Magnetization curves of an Ising model on the checkerboard lattice, with J₁, J₂, J₂′, J₃ and J₄

The infinite checkerboard lattice consists of the integer points (x, y) with x + y odd, with metric R² = x² + y². Only symmetries that also keep the grid of points with x and y both even count. Each site has a spin σ = ±1, and H = Σ J σᵢσⱼ, counting each pair once, with couplings labelled by symmetry class.

class | R² | example | pairs per site
1 | 2 | (1,0) to (0,1) | 2
2 | 4 | (−1,0) to (1,0) | 1
2′ | 4 | (0,1) to (2,1) | 1
3 | 8 | (−1,0) to (1,2) | 2
4 | 10 | (3,0) to (0,1) | 4

Bound the least energy per site E₀ at each magnetization M from 0 to 1, for (J₁, J₂, J₂′, J₃, J₄) = (20, 13, 3, 9, −6), (8, 2, 2, 7, −2), (20, 6, 9, 5, 2) and (20, 2, 6, 3, 2).

With spatial averages M = ⟨σ⟩ and C = ⟨σᵢσⱼ⟩, the energy per site is E = 2J₁C₁ + J₂C₂ + J₂′C₂′ + 2J₃C₃ + 4J₄C₄. An inequality that holds in every state of a small cluster can be averaged over all the cluster's symmetry images. That makes it a linear constraint on these moments in any configuration, periodic or not. Below, a, b, c, … are the values on a cluster's sites, in order, and brackets give the classes of their pairs. Coexisting domains of two structures attain the chord between their points (M, E). Kanamori's method proves a chord to be E₀ by writing E minus the chord as a sum of nonnegative terms.

For (20, 13, 3, 9, −6), E = 40C₁ + 13C₂ + 3C₂′ + 18C₃ − 24C₄. A search of periodic cells suggests these structures, with moments (M, C₁, C₂, C₂′, C₃, C₄):
I: σ = −1 only where 3x + y ≡ 1, 3 mod 8 (8-site cell); (0, −1/2, 0, 0, 0, 1/2); E = −32
II: σ = −1 only where y ≡ 0 mod 3 (6-site cell); (1/3, −1/3, 1/3, 1/3, −1/3, 1/3); E = −22
III: σ = −1 only at (3,0), (−2,1), (0,1), (3,2), with periods (4,4), (4,−4) (16-site 2√2×2√2 cell); (1/2, 0, 0, 1/2, 0, 1/2); E = −21/2
IV: σ = −1 only where 2x − y ≡ 0 mod 5 (10-site √5×√5 cell); (3/5, 1/5, 1/5, 1/5, 1/5, 3/5); E = 2/5
V: σ = +1 everywhere; (1, 1, 1, 1, 1, 1); E = 50

On the triangle a (0,−1), b (3,0), c (1,2) [bc in class 3; ab, ac in 4], ⟨(b+c−a)²⟩ = 3 + 2C₃ − 4C₄ ≥ 1, as the sum is odd, so L₁ = 1 + C₃ − 2C₄ ≥ 0.
On the triangle a (1,0), b (−2,1), c (0,1) [ac in 1; bc in 2′; ab in 4], (a−b+c)² ≥ 1 gives L₂ = 1 + C₁ − C₂′ − C₄ ≥ 0.
On (0,−1), (1,0), (2,1) [ab, bc in 1; ac in 3], (a+b+c)² ≥ 1 gives L₃ = 1 + 2C₁ + C₃ ≥ 0.
On the square a (0,−1), b (−1,0), c (1,0), d (0,1) [ab, ac, bd, cd in 1; ad, bc in 2], ⟨(a+b+c+d−1)²⟩ = 5 − 8M + 8C₁ + 4C₂ ≥ 1, so L₄ = 1 − 2M + 2C₁ + C₂ ≥ 0.
On the centred square a (0,−1), b (2,−1), c (1,0), d (0,1), e (2,1) [ac, bc, cd, ce in 1; ad, be in 2; ab, de in 2′; ae, bd in 3], ⟨(a+b+2c+d+e−1)²⟩ = 9 − 12M + 16C₁ + 4C₂ + 4C₂′ + 4C₃ ≥ 1, so L₅ = 2 − 3M + 4C₁ + C₂ + C₂′ + C₃ ≥ 0.
Chord I–II is exact, as E − (30M − 32) = (23/2)L₁ + L₂ + (5/2)L₃ + 9L₄ + 4L₅ ≥ 0.
On (1,0), (0,1) [in class 1], L₆ = ⟨(1−a)(1−b)⟩ = 1 − 2M + C₁ ≥ 0.
On the sites of L₅, ⟨(a+b+c+d+e−2)²⟩ = 9 − 20M + 8C₁ + 4C₂ + 4C₂′ + 4C₃ ≥ 1, so L₇ = 2 − 5M + 2C₁ + C₂ + C₂′ + C₃ ≥ 0.
Chord II–III is exact, as E − (69M − 45) = 9L₁ + 6L₂ + 4L₄ + 8L₆ + 9L₇ ≥ 0.
On (−1,0), (1,2) [in class 3], L₈ = ⟨(1−a)(1−b)⟩ = 1 − 2M + C₃ ≥ 0.
On (−1,0), (1,0) [in class 2], L₉ = ⟨(1−a)(1−b)⟩ = 1 − 2M + C₂ ≥ 0.
Chord III–IV is exact, as E − (109M − 65) = 12L₁ + 34L₆ + 3L₇ + 3L₈ + 10L₉ ≥ 0.
On (0,1), (2,1) [in class 2′], L₁₀ = ⟨(1−a)(1−b)⟩ = 1 − 2M + C₂′ ≥ 0.
Chord IV–V is exact, as E − (124M − 74) = 12L₁ + 40L₆ + 6L₈ + 13L₉ + 3L₁₀ ≥ 0.

So in a field, with energy E − hM, M = 0 for 0 < h < 30, M = 1/3 for 30 < h < 69, M = 1/2 for 69 < h < 109, M = 3/5 for 109 < h < 124 and M = 1 for h > 124. A linear program at fixed M also bounds E₀, starting from the range that the one-site moment leaves each term alone (Fréchet's inequalities). The table gives its bound at the M of I, II, III and IV as larger clusters are admitted, and the worst gap there, relative to the 32 by which I beats a random arrangement with the same M, which has E = 0.

M | 0 | 1/3 | 1/2 | 3/5 | gap
each term alone (Fréchet) | −98 | −146/3 | −24 | −46/5 | 206%
plus L on ≤ 3 sites | −62 | −98/3 | −12 | 2/5 | 94%
plus L on ≤ 4 sites | −36 | −24 | −12 | 2/5 | 13%
plus L on ≤ 5 sites | −32 | −22 | −21/2 | 2/5 | 0

For (8, 2, 2, 7, −2), E = 16C₁ + 2C₂ + 2C₂′ + 14C₃ − 8C₄. The candidates are:
VI: σ = −1 only at (1,0), (0,1), (2,1), (1,2), with periods (4,0), (0,4) (8-site 2×2 cell); (0, 0, −1, 1, −1, 0); E = −14
VII: σ = −1 only where 7x + y ≡ 1, 3, 7, 11, 21, 25 mod 28 (28-site cell); (1/7, −1/7, 0, 0, −5/7, 1/7); E = −94/7
II: M = 1/3, E = −34/3
IV: M = 3/5, E = 2
V: M = 1, E = 26

On the square a (−1,0), b (1,0), c (−1,2), d (1,2) [ab, cd in 2; ac, bd in 2′; ad, bc in 3], ⟨(a+b+c+d−1)²⟩ = 5 − 8M + 4C₂ + 4C₂′ + 4C₃ ≥ 1, so L₁₁ = 1 − 2M + C₂ + C₂′ + C₃ ≥ 0.
Chord VI–VII is exact, as E − (4M − 14) = 4L₁ + 8L₃ + 2L₁₁ ≥ 0.
On a (0,−1), b (−1,0), c (1,0), d (0,1), e (2,1), f (1,2) [ab, ac, bd, cd, ce, df, ef in 1; ad, bc in 2; cf, de in 2′; ae, bf in 3; af, be in 4], ⟨(a+b+c+d+e+f−1)²⟩ = 7 − 12M + 14C₁ + 4C₂ + 4C₂′ + 4C₃ + 4C₄ ≥ 1, so L₁₂ = 3 − 6M + 7C₁ + 2C₂ + 2C₂′ + 2C₃ + 2C₄ ≥ 0.
Chord VII–II is exact, as E − (11M − 15) = 5L₁ + (9/2)L₃ + (5/2)L₈ + L₁₂ ≥ 0.
Chord II–IV is exact, as E − (50M − 28) = 4L₁ + 12L₆ + 2L₇ + 8L₈ ≥ 0.
Chord IV–V is exact, as E − (60M − 34) = 4L₁ + 16L₆ + 10L₈ + 2L₉ + 2L₁₀ ≥ 0.
So M = 0 for 0 < h < 4, M = 1/7 for 4 < h < 11, M = 1/3 for 11 < h < 50, M = 3/5 for 50 < h < 60 and M = 1 for h > 60. At M = 1/3 the linear program's bound, with Fréchet's inequalities always kept, drops from −34/3 to −50/3 without L₁. No other single L matters there.

For (20, 6, 9, 5, 2), E = 40C₁ + 6C₂ + 9C₂′ + 10C₃ + 8C₄. The candidates are:
VIII: σ = −1 only where x ≡ 1 mod 2 (2-site cell); (0, −1, 1, 1, 1, −1); E = −23
II: M = 1/3, E = −9
IX: σ = −1 only where y ≡ 0 mod 4 (4-site cell); (1/2, 0, 1, 0, 0, 0); E = 6
X: σ = −1 only where 3x − y ≡ 1 mod 12 (12-site cell); (2/3, 1/3, 1/3, 1/3, 1/3, 1/2); E = 77/3
XI: σ = −1 only at (1,0), with periods (4,0), (0,4) (8-site 2×2 cell); (3/4, 1/2, 1/2, 1/2, 1/2, 1/2); E = 73/2
V: M = 1, E = 73

On a (2,−1), b (−1,0), c (0,1), d (1,2) [bc, cd in 1; ac, bd in 3; ab, ad in 4], ⟨(a+b+c+d−1)²⟩ = 5 − 8M + 4C₁ + 4C₃ + 4C₄ ≥ 1, so L₁₃ = 1 − 2M + C₁ + C₃ + C₄ ≥ 0.
On the square a (1,0), b (0,1), c (2,1), d (1,2) [ab, ac, bd, cd in 1; ad, bc in 2′], ⟨(a+b+c+d−1)²⟩ = 5 − 8M + 8C₁ + 4C₂′ ≥ 1, so L₁₄ = 1 − 2M + 2C₁ + C₂′ ≥ 0.
Chord VIII–II is exact, as E − (42M − 23) = 2L₃ + 7L₆ + 3L₁₂ + 2L₁₃ + 3L₁₄ ≥ 0.
On the sites of L₁₂, ⟨(a+b+c+d+e+f−3)²⟩ = 15 − 36M + 14C₁ + 4C₂ + 4C₂′ + 4C₃ + 4C₄ ≥ 1, so L₁₅ = 7 − 18M + 7C₁ + 2C₂ + 2C₂′ + 2C₃ + 2C₄ ≥ 0.
Chord II–IX is exact, as E − (90M − 39) = 11L₆ + 2L₈ + 2L₁₃ + 3L₁₄ + 3L₁₅ ≥ 0.
On a (0,−1), b (2,−1), c (−1,0), d (1,0), e (0,1), f (2,1), g (1,2) [ac, ad, bd, ce, de, df, eg, fg in 1; ae, bf, cd in 2; ab, dg, ef in 2′; af, be, cg in 3; ag, bc, bg, cf in 4], ⟨(a+b+c+d+e+f+g−4)²⟩ = 23 − 56M + 16C₁ + 6C₂ + 6C₂′ + 6C₃ + 8C₄ ≥ 1, so L₁₆ = 11 − 28M + 8C₁ + 3C₂ + 3C₂′ + 3C₃ + 4C₄ ≥ 0.
Chord IX–X is exact, as E − (118M − 53) = 24L₆ + 4L₈ + 3L₁₀ + 2L₁₆ ≥ 0.
On a (1,−2), b (0,−1), c (2,−1), d (−1,0), e (1,0), f (−2,1), g (0,1), k (2,1), l (−1,2), m (1,2), add these lines, whose means follow the arrows:
  −3(a + f) − 6(b + c + d + e + g + k + l + m) → −54M
  ab + ac + bd + be + ce + df + dg + eg + ek + fl + gl + gm + km → 13C₁
  bg + ck + de + lm → 4C₂
  ae + bc + dl + em + fg + gk → 6C₂′
  bk + cg + dm + el → 4C₃
  ak + bl + bm + cd + cm + dk + fm + kl → 8C₄
  cl − af → 0, in a further class 6, with R² = 18
Over 2¹⁰ states the least sum is −23, so L₁₇ = 23 − 54M + 13C₁ + 4C₂ + 6C₂′ + 4C₃ + 8C₄ ≥ 0.
Chord X–XI is exact, as E − (130M − 61) = 27L₆ + 6L₈ + 2L₉ + 3L₁₀ + L₁₇ ≥ 0.
On (3,0), (0,1) [in class 4], L₁₈ = ⟨(1−a)(1−b)⟩ = 1 − 2M + C₄ ≥ 0.
Chord XI–V is exact, as E − (146M − 73) = 40L₆ + 10L₈ + 6L₉ + 9L₁₀ + 8L₁₈ ≥ 0.
So M = 0 for 0 < h < 42, M = 1/3 for 42 < h < 90, M = 1/2 for 90 < h < 118, M = 2/3 for 118 < h < 130, M = 3/4 for 130 < h < 146 and M = 1 for h > 146. At M = 0 the linear program's bound drops from −23 to −24 without L₁₂ and −24 without L₁₄. No other single L matters there.

For (20, 2, 6, 3, 2), E = 40C₁ + 2C₂ + 6C₂′ + 6C₃ + 8C₄. The candidates are:
VIII: M = 0, E = −34
XII: σ = −1 only at (1,0), (3,0), (3,2), with periods (4,0), (0,4) (8-site 2×2 cell); (1/4, −1/2, 1/2, 1/2, 1/2, −1/2); E = −17
IX: M = 1/2, E = 2
XI: M = 3/4, E = 31
V: M = 1, E = 62

Chord VIII–XII is exact, as E − (68M − 34) = 21L₆ + L₁₂ + 4L₁₃ + 4L₁₄ + 2L₁₈ ≥ 0.
On a (−1,0), b (1,0), c (0,1), d (2,1), e (−1,2), f (1,2), add:
  −3(a + b + e + f) − 5(c + d) → −22M
  2(ac + bc + bd + ce + cf + df) → 12C₁
  ab + ef → 2C₂
  3cd + ae + bf → 5C₂′
  af + be → 2C₃
  2(ad + de) → 4C₄
Over 2⁶ states the least sum is −9, so L₁₉ = 9 − 22M + 12C₁ + 2C₂ + 5C₂′ + 2C₃ + 4C₄ ≥ 0.
Chord XII–IX is exact, as E − (76M − 36) = 22L₆ + 4L₁₃ + L₁₄ + L₁₉ ≥ 0.
Chord IX–XI is exact, as E − (116M − 56) = (67/2)L₆ + 4L₈ + 3L₁₀ + (1/2)L₁₇ + 4L₁₈ ≥ 0.
Chord XI–V is exact, as E − (124M − 62) = 40L₆ + 6L₈ + 2L₉ + 6L₁₀ + 8L₁₈ ≥ 0.
So M = 0 for 0 < h < 68, M = 1/4 for 68 < h < 76, M = 1/2 for 76 < h < 116, M = 3/4 for 116 < h < 124 and M = 1 for h > 124.

The searches whose results were kept took 0.4 s, with candidate clusters and inequalities already listed.